A bulk donor with Rashba coupling, in a Zeeman field

In effective atomic units, H = ½p² + 0.6(σ_xp_y − σ_yp_x) − σ_z − 1/r, with Pauli matrices σ. Enclose E, the lowest level with J_z = L_z + σ_z/2 = −1/2 and even parity in z, in the 3D continuum.

Bounds are rounded outwards (lower ones down, upper ones up). Gaps and percentages come from the printed numbers.

Without the attraction, H₀ has the lowest band ½p² − √((0.6p_y)² + (0.6p_x)² + 1²). At its minimum the spin lies along the field, and the energy is E₀ = −1.

Absorbing the coupling into a matrix gauge field costs at most (0.36 + 0.36)/2, so the diamagnetic inequality gives E ≥ −0.5 − 0.36 − 1 = −1.86. Giving 0.36p² to the attraction puts its lowest level in this sector, n = 1, at −0.5/0.72. Then the band of H₀ − 0.36p² starts at −0.6²/0.56 − 0.28·1²/0.72 = −65/63. Together, E ≥ −1.7262. From above, the trial function e^(−λr) with nℓ, m, spin = 1s, 0, ↓ has ⟨H⟩ = 0.5λ² − λ + 1, and λ = 1 gives E ≤ 0.5.

To prove E ≥ ε, show that H − ε has no negative eigenvalue. For a share t of the kinetic energy, write H − ε = [t(p² + λ²)/2 − 1/r] + W. The bracket is diagonal in the Sturmians, which are Coulomb functions with the common exponent λ and ⟨1/r⟩ = 1. Its entries are tλn − 1, with n = radial nodes + ℓ + 1, so only the first few are negative. If W ≥ 0, then W ≥ WP(PWP)⁻¹PW for any projector P (Aronszajn), and with P on a few Sturmians that leaves a finite matrix. For one function φ, with w = ⟨s, Wφ⟩ on each Sturmian s, the determinant changes sign, so that one negative eigenvalue is lifted, if ⟨φ, Wφ⟩ + Σw²/(tλn − 1) < 0. Sturmians left out of a table have w = 0.

Take t = 0.68, λ = 0.9 and ε = −1.283. Then the band of H₀ − 0.34p² starts at −0.6²/0.64 − 0.32·1²/0.72 = −145/144. That is at least ε + tλ²/2 = −1.0076, so W ≥ 0. For the single Sturmian φ with nℓ, m, spin = 1s, 0, ↓,
  Wφ = [0.288/r + 0.878 + 0.6(σ_xp_y − σ_yp_x) − σ_z]φ.
The table has each operator's element between s and φ at λ = 1. By scaling, w is their sum with the weights 0.878/0.9 ≈ 0.97556, 0.6 and −1/0.9 ≈ −1.1111, plus 0.288 for s = φ.
s (nℓ, m, spin) | overlap | σ_xp_y − σ_yp_x | σ_z | w | tλn − 1 | w²/(tλn − 1)
1s, 0, ↓ | 1 | 0 | −1 | 2.375 | −0.388 | −14.54
2s, 0, ↓ | −√2/2 | 0 | √2/2 | −1.475 | 0.224 | 9.713
2p, −1, ↑ | 0 | −1 | 0 | −0.6000 | 0.224 | 1.607
The last column and ⟨φ, Wφ⟩ = 2.375 add up to −0.85 < 0. That lifts the bracket's only negative entry, so E ≥ −1.283.

A mixture φ = Σ c·s does better, at t = 0.64, λ = 0.8 and ε = −1.214. Then the band of H₀ − 0.32p² starts at −1. That covers ε + tλ²/2 = −1.0092. With ⟨X⟩ for ⟨s, Xφ⟩ at λ = 0.8,
  w = ⟨s, Wφ⟩ = 0.288·n·c + 0.894⟨1⟩ + 0.6⟨σ_xp_y − σ_yp_x⟩ − ⟨σ_z⟩.
s (nℓ, m, spin) | c | ⟨1⟩ | ⟨σ_xp_y − σ_yp_x⟩ | ⟨σ_z⟩ | w | tλn − 1 | w²/(tλn − 1)
1s, 0, ↓ | 13 | 12.71 | −20.00 | −12.71 | 15.82 | −0.488 | −512.9
2s, 0, ↓ | 4 | −1.4905 | 0 | 1.4905 | −0.5190 | 0.024 | 11.22
2p, −1, ↑ | 20 | 50.00 | −13.00 | 50.00 | −1.580 | 0.024 | 104.0
3s, 0, ↓ | 0 | −6.1237 | 11.547 | 6.1237 | −4.670 | 0.536 | 40.69
3p, −1, ↑ | 0 | −25.00 | −5.657 | −25.00 | −0.7442 | 0.536 | 1.0
3d, 0, ↓ | 0 | 0 | −16.33 | 0 | −9.798 | 0.536 | 179.1
Here Σ cw = 172.0 and the last column sums to −176.9. Their total is negative, so E ≥ −1.214.

Now P takes all Sturmians with n ≤ N. The upper bound is Rayleigh–Ritz's in the same shells, with its own λ, and both are checked in interval arithmetic.
N | functions | λ | t | lower | upper | gap/binding | seconds, given λ
1 | 1 | 0.9 | 0.68 | −1.29 | 0.5 | 9.6 | 0.009
2 | 3 | 0.75 | 0.69 | −1.206 | −1.174 | 0.17 | 0.009
3 | 6 | 0.9 | 0.46 | −1.1880 | −1.1840 | 0.022 | 0.009
5 | 15 | 1 | 0.37 | −1.185712 | −1.185667 | 2.4e-4 | 0.009
7 | 28 | 1 | 0.37 | −1.18568446 | −1.18568405 | 2.2e-6 | 0.01
10 | 55 | 1 | 0.37 | −1.18568427272 | −1.18568427232 | 2.2e-9 | 0.01
The binding energy obeys 0.18568427232 ≤ E₀ − E ≤ 0.18568427272, and relative gaps use its lower end. The earlier lower bounds fall short of the best upper one by 363% (diamagnetic inequality), 291% (shared kinetic energy), 52% (one-function projection) and 15% (mixture).

Perturbation theory from −1/2 adds 1 at first order, and −0.36 (ℓ = 1) at second order. Its total, 0.14, is above the best upper bound by 714% of the binding energy.

Keeping only the lowest angular momenta, at N = 5 and the same λ, with t searched afresh:
max ℓ | its weight in ψ at N = 10 (uncertified) | lower | upper
0 | 0.0414 | −1.27 | 0.5
1 | 0.9480 | −1.238 | −1.174
2 | 0.0056 | −1.1880 | −1.1843
3 | 0.0050 | −1.18635 | −1.18558

The best Ritz function's moments (uncertified), with the first trial's in brackets, are ⟨1/r⟩ ≈ 0.392 (1.00), ⟨r⟩ ≈ 3.36 (1.50), ⟨σ_xp_y − σ_yp_x⟩ ≈ −0.279 (0) and ⟨σ_z⟩ ≈ 0.906 (−1.00).

Varying a factor on the coupling, which leaves E₀ the same:
factor | binding at least | at most
0.3 | 0.12888 | 0.12889
0.7 | 0.14949 | 0.14950
1 | 0.18568 | 0.18569
1.4 | 0.29024 | 0.29025

The sector's lowest level of H + gσ_z is concave in g, and its slope is the mean ⟨σ_z⟩. So the chords between lower bounds at ±g and E ≤ −1.18568427232 enclose that mean.
g | lower at g | lower at −g | mean ≥ | ≤
0.3 | −0.93211274226 | −1.46601453285 | 0.845 | 0.935
0.03 | −1.15862932972 | −1.21297684971 | 0.9018 | 0.9098
0.003 | −1.18296764285 | −1.18840327605 | 0.90554 | 0.90634